Heat-bath dynamics of a binary source with two bits of memory

A doubly infinite stationary sequence of bits continues with a 1 after 00, 01, 10 and 11 with probabilities 2/3, 1/2, 1/4 and 2/3. At rate 1 each site is redrawn given all the others. Bound the generator's gap Δ in equilibrium.

All bounds are rounded outwards (lower ones down, upper ones up), and net rates are rounded down. The percentage width comes from the printed bounds, as does the percentage after “at least”, which is rounded down.

Minus the generator is H = Σhᵢ, with projectors hᵢ = 1 − (conditional average over site i). In each context, with a dot for that site, the odds of 0:1 are
4:27 in 00·00
8:9 in 00·01 10·00
1:1 in 00·10 01·00
1:2 in 00·11 11·00
6:1 in 01·01 10·10
9:16 in 01·10
9:32 in 01·11 11·10
16:3 in 10·01
3:1 in 10·11 11·01
9:64 in 11·11

Path coupling gives Δ ≥ κ if a one-site difference between two copies always heals faster, by κ, than it spreads. It spreads to a neighbour at the difference of that neighbour's two flip rates. The worst contexts, one for each net rate:
context | healing rate | spreading rates at offsets −2,−1,1,2 | net
0101·0111 | 1 | 144/1025, 46/119, 183/292, 5/12 | −0.571
0011·1110 | 1 | 1/6, 183/287, 183/292, 144/1025 | −0.572
0001·0111 | 1 | 1/6, 23/62, 183/292, 5/12 | −0.582
1100·0011 | 1 | 5/12, 46/119, 46/119, 5/12 | −433/714
0011·1100 | 1 | 1/6, 183/287, 183/287, 1/6 | −524/861
So it fails.

H² is H plus anticommutators, and only nearby ones can be negative. They obey {hᵢ,hⱼ} ≥ −c(hᵢ + hⱼ), with c the largest canonical correlation below 1 between the two sites, given the rest. The leading cases at each distance, one for each nonzero value:
context | joint weights | c²
00··00 | [[4,27], [27,27]] | 621²/(31·54·31·54) = 529/3844
00··01 | [[8,9], [54,9]] | 414²/(17·63·62·18) = 529/3689
00··10 | [[8,8], [9,16]] | 56²/(16·25·17·24) = 49/2550
01··10 | [[54,9], [9,32]] | 1647²/(63·41·63·41) = 33489/82369
01··11 | [[54,18], [9,64]] | 3294²/(72·73·63·82) = 33489/83804
10··01 | [[16,18], [18,3]] | 276²/(34·21·34·21) = 2116/14161
11··11 | [[27,9], [9,64]] | 1647²/(36·73·36·73) = 33489/85264
00·0·11 | [[4,8], [27,9]] | 180²/(12·36·31·17) = 75/527
01·0·01 | [[16,18], [16,3]] | 240²/(34·19·32·21) = 0.133
01·0·10 | [[6,6], [6,1]] | 30²/(12·7·12·7) = 25/196
01·0·11 | [[3,6], [3,1]] | 15²/(9·4·6·7) = 25/168
10·0·01 | [[128,144], [144,27]] | 17280²/(272·171·272·171) = 0.138
10·0·11 | [[8,16], [9,3]] | 120²/(24·12·17·19) = 50/323
11·0·11 | [[3,6], [6,2]] | 30²/(9·8·9·8) = 25/144
So c ≤ 183/287 and 5/12 at distances 1 and 2: H² ≥ (1 − 2Σc)H has coefficient −1.11 and fails.

The transfer matrix on 00, 01, 10, 11 is [[4,8,0,0], [0,0,6,6], [9,3,0,0], [0,0,4,8]]/12. From (3x − 1)(x − 1)(24x² + 8x + 5) = 0 its top eigenvalue is 1, with left vector (9, 8, 8, 12) and right (1, 1, 1, 1). So P(000) = 3/37, P(001) = 6/37, P(010) = 4/37, P(011) = 4/37, P(100) = 6/37, P(101) = 2/37, P(110) = 4/37, P(111) = 8/37.

Upper bounds. A test function Σₓe^(ikx)uₓ gives Δ ≤ f/S, its Dirichlet form over its variance, per site. Below, [w] is 1 where the string w occurs and 0 elsewhere. For u = [11] at k = 0, f sums probability × rate × |change|² over one direction of each move that contributes: 00(1→0)10 1/37 × 1/2 × 1; 00(1→0)11 2/37 × 1/3 × 1; 10(1→0)10 1/111 × 6/7 × 1; 10(1→0)11 2/111 × 3/4 × 1; 01(1→0)00 1/37 × 1/2 × 1; 01(1→0)01 1/111 × 6/7 × 1; 01(1→0)10 8/333 × 9/25 × 4; 01(1→0)11 16/333 × 9/41 × 4; 11(1→0)00 2/37 × 1/3 × 1; 11(1→0)01 2/111 × 3/4 × 1; 11(1→0)10 16/333 × 9/41 × 4; 11(1→0)11 32/333 × 9/73 × 4. S is the Fourier sum of the covariances at all distances, and both come from unrounded values. The best few distinct bounds from each length of string, with k the best multiple of π/2 or π/3 for each u:
u | mean | covariance at distance 0, 1, … | k | S | f | Δ ≤
[0] | 17/37 | 340/1369, 44/1369, −30/1369 | 0 | 0.3018 | 0.1797 | 0.596
[00] | 9/37 | 252/1369, 30/1369, −44/1369 | 2π/3 | 0.214 | 0.138 | 0.645
[11] | 12/37 | 300/1369, 152/1369, 160/4107 | 0 | 0.541 | 0.272 | 0.503
[010] | 4/37 | 132/1369, −16/1369, 5/2738 | 2π/3 | 0.1419 | 0.1048 | 0.739
[111] | 8/37 | 232/1369, 400/4107, 608/12321 | 0 | 0.507 | 0.263 | 0.519
[1111] | 16/111 | 0.123, 928/12321, 0.0433, 0.0219 | 0 | 0.4241 | 0.2422 | 0.572
Optimizing u on 3, 4, 5, 7, 9 sites (4, 8, 16, 64, 256 parameters, 0.4 s) gives Δ ≤ 0.451, 0.4417, 0.4399, 0.4392, 0.4392 at k = 0.

Lower bounds. Let εₘ be the least nonzero level of m consecutive terms with the worst fixed boundary. Terms more than 2 apart commute, so their products are ≥ 0, and ‖h‖ ≤ 1. Squaring the block and adding its translates, as Knabe did, then gives Δ ≥ (mεₘ − 2²)/(m − 2), which no length below makes positive. A semidefinite program also finds a γ for which H² − γH splits into positive m-term pieces and positive distant products, so Δ ≥ γ.
m | largest matrix | εₘ ≥ | that boundary | unknowns in the program | γ | seconds
3 | 8 | 0.3756 | 11…11 | 96 | 0.372 | 0.05
4 | 16 | 0.4037 | 11…11 | 448 | 0.421 | 0.1
5 | 32 | 0.3960 | 01…10 | 1920 | 0.4332 | 2
6 | 64 | 0.4005 | 11…11 | 7936 | 0.4377 | 83
7 | 128 | 0.4108 | 11…11 | – | not run | 0.1
8 | 256 | 0.4132 | 11…11 | – | not run | 0.6

So 0.4377 ≤ Δ ≤ 0.4392, a width of 0.34% of the upper bound. The level ε₈ ≤ 0.4133, with 12, 19, 9, 10, 10, 9, 19, 12% of its energy on successive terms, lies at least 5.5% below Δ: the ends put it inside the bulk gap.